Young-diagram inequalities for an SU(4) strip with two sites, one triangle and two squares per cell

For each n ∈ ℤ, the sites aₙ and bₙ have four states (colours), P swaps two sites, and

H = Σₙ [4 [P(aₙ, aₙ₊₁) + P(aₙ, bₙ₊₁) + P(bₙ, aₙ₊₂)] + 3 P(aₙ, aₙ₊₂)].

Bound the ground-state energy per cell, e, in exact rationals.

Bounds are rounded outwards (lower ones down, upper ones up), but values after ≈ are rounded to the nearest. The gap and percentages come from the printed bounds.

Averaged over n, let x = ⟨P(aₙ, aₙ₊₁)⟩, y = ⟨P(aₙ, bₙ₊₁) + P(bₙ, aₙ₊₂)⟩/2 and z = ⟨P(aₙ, aₙ₊₂)⟩, so that e = 4x + 8y + 3z. A block here is two groups of sites, with one coupling inside each and one between them. The sum P(A) of all swaps in a group equals Σ(column − row) over the boxes of its Young diagram, which has at most four rows and is written by row lengths. The swaps across are P(A; B) = P(A ∪ B) − P(A) − P(B), and α⊗β → γ gives the diagrams of A, B and A ∪ B. A block's lowest level, averaged over its images under the lattice's symmetries, is a linear inequality on the means, and a linear program combines these.

Single bonds give x ≥ −1, y ≥ −1 and z ≥ −1, so e ≥ −4 − 8 − 3 = −15. Such blocks of three or four gain nothing in x, y and z alone.

Blocks of five sites:
- P(b₁, a₂, a₄, b₄; a₃) is least for [211]⊗[1] → [2111], at −5 + 2 = −3, so x + y ≥ −3/2 (the last optimum had −2).
- P(a₂, b₂, a₃; a₁, a₄) is least for [21]⊗[11] → [2111], at −5 − 0 + 1 = −4, so x + y + z ≥ −2 (was −3).
Then e = (x + y) + 3(x + y + z) + 4y ≥ −3/2 − 6 − 4 = −23/2 = −11.5. An optimal point is x = −1/2, y = −1, z = −1/2.

Blocks of six sites:
- P(a₁, b₁, a₂, a₄, b₄; a₃) is least for [221]⊗[1] → [2211], at −5 + 2 = −3, tied with [311]⊗[1] → [3111], so 2x + 2y + z ≥ −3 (was −7/2).
- P(a₁, b₁, a₂, b₄, a₅; a₃) is least for [221]⊗[1] → [2211], at −5 + 2 = −3, tied with [311]⊗[1] → [3111], so x + 2y + 2z ≥ −3 (was −7/2).
Then e = (5/3)(2x + 2y + z) + (2/3)(x + 2y + 2z) + (10/3)y ≥ −5 − 2 − 10/3 = −31/3 ≈ −10.3333. An optimal point is x = −1/3, y = −1, z = −1/3.

Bring in the uncoupled p = ⟨P(aₙ, bₙ₊₂) + P(bₙ, aₙ₊₃)⟩/2, q = ⟨P(aₙ, aₙ₊₃)⟩ and r = ⟨P(aₙ, aₙ₊₄)⟩, which must cancel in the end:
- 3P(a₁, a₄, a₅; a₂, b₂, a₃) + 2P(a₁, a₄, a₅) is least for [111]⊗[3] → [3111], at 3(−3 + 3 − 3) + 2×(−3) = −15, tied with [21]⊗[21] → [2211], so 8x + 6y + 9z + 3p + 5q + 2r ≥ −15.
- 2P(a₁, b₃; a₂) − P(a₁, b₃) is least for [11]⊗[1] → [111], at 2(−3 + 1) − (−1) = −3, tied with [2]⊗[1] → [21], so 2x + 2y − p ≥ −3.
- 3P(a₁, b₃, a₅; a₂) − P(a₁, b₃, a₅) is least for [111]⊗[1] → [1111], at 3(−6 + 3) − (−3) = −6, tied with [21]⊗[1] → [211] and [3]⊗[1] → [31], so 3x + 2y − p + 3q − r ≥ −6.
- 2P(a₁, a₄; b₂) − P(a₁, a₄) is least for [11]⊗[1] → [111], at 2(−3 + 1) − (−1) = −3, tied with [2]⊗[1] → [21], so 4y − q ≥ −3.
Then e = (60/59)(2x + 2y + z) + (36/59)(x + 2y + 2z) + (5/59)(8x + 6y + 9z + 3p + 5q + 2r) + (5/59)(2x + 2y − p) + (10/59)(3x + 2y − p + 3q − r) + (55/59)(4y − q) ≥ −180/59 − 108/59 − 75/59 − 15/59 − 60/59 − 165/59 = −603/59 ≈ −10.2203. An optimal point is x = −21/59, y = −57/59, z = −21/59, p = 21/59, q = −51/59, r = 3/59.

Bring in the uncoupled t = ⟨P(aₙ, bₙ) + P(bₙ, aₙ₊₁)⟩/2, which must cancel in the end:
- 3P(a₁, a₄, a₅; a₂, b₂, a₃) + 3P(a₁, a₄, a₅) + P(a₂, b₂, a₃) is least for [111]⊗[21] → [2211], at 3(−5 + 3 − 0) + 3×(−3) + 0 = −15, tied with [111]⊗[3] → [3111] and [21]⊗[21] → [2211], so 10x + 6y + 9z + 3p + 6q + 3r + 2t ≥ −15.
- 2P(a₁, b₁; a₃) − P(a₁, b₁) is least for [11]⊗[1] → [111], at 2(−3 + 1) − (−1) = −3, tied with [2]⊗[1] → [21], so 2y + 2z − t ≥ −3.
Then e = (95/82)(2x + 2y + z) + (43/82)(x + 2y + 2z) + (5/82)(10x + 6y + 9z + 3p + 6q + 3r + 2t) + (15/82)(3x + 2y − p + 3q − r) + (5/41)(2y + 2z − t) + (75/82)(4y − q) ≥ −285/82 − 129/82 − 75/82 − 45/41 − 15/41 − 225/82 = −417/41 ≈ −10.1707. An optimal point is x = −15/41, y = −39/41, z = −15/41, p = 5/41, q = −33/41, r = 19/41, t = 15/41.

All two-group blocks of up to six among nine consecutive sites (ordered a₁, b₁, a₂, …), with 12 unknowns, give e ≥ −1022/101 ≈ −10.1188 from 9 inequalities, a separate certificate that is not printed. The uncoupled p, q, r and t were picked with hindsight, by trying subsets of the means in this program's certificate.

From above, take products of antisymmetrized blocks. A swap is −1 inside one, and between blocks its mean is the chance of equal colours. Periods of 1, 2, 3 and 4 cells were searched.
- Single sites, repeated every three cells: give colour 1 to a₁, b₁, b₃, colour 2 to a₂, b₂ and colour 3 to a₃. Then x = 0, y = 0 and z = 0, so e ≤ 0.
- Pairs, repeated every two cells: antisymmetrize b₁a₃ in colours {1, 2} and b₂a₄ in colours {3, 4}. Then x = 0, y = (2×0 − 2×1)/4 = −1/2 and z = 1/2, so e ≤ −5/2 = −2.5.
- Up to four sites, repeated every two cells: antisymmetrize a₁a₂b₂b₃ in a singlet. Then x = (−1 + 1/4)/2 = −3/8, y = (−2×1 + 2×1/4)/4 = −3/8 and z = 1/4, so e ≤ −15/4 = −3.75.

Numerically, weighted clusters of 8 sites certify e ≥ −8.716 (0.9 s), and a matrix-product state of bond dimension 32 certifies e ≤ −5.539 (9 s). The gap between the rational bounds −1022/101 (from all two-group blocks) and −15/4 is 6.37, about 69% of the best upper bound's depth below the infinite-temperature energy of 3.75.

The matrix-product state has x = −0.462, y = −0.424, z = −0.101, p = 0.103, q = 0.231, r = 0.366 and t = 0.383 (uncertified).

With coupling J on the z bonds, e = 4x + 8y + Jz. Leaving out the uncoupled pairs, the inequalities above give:

J | optimal x, y, z | e ≥
0 to 2 | −1/2, −1, 0 | −10
2 to 8 | −1/3, −1, −1/3 | −28/3 − (1/3)J
8 to 16 | −1/3, −1/3, −1 | −4 − J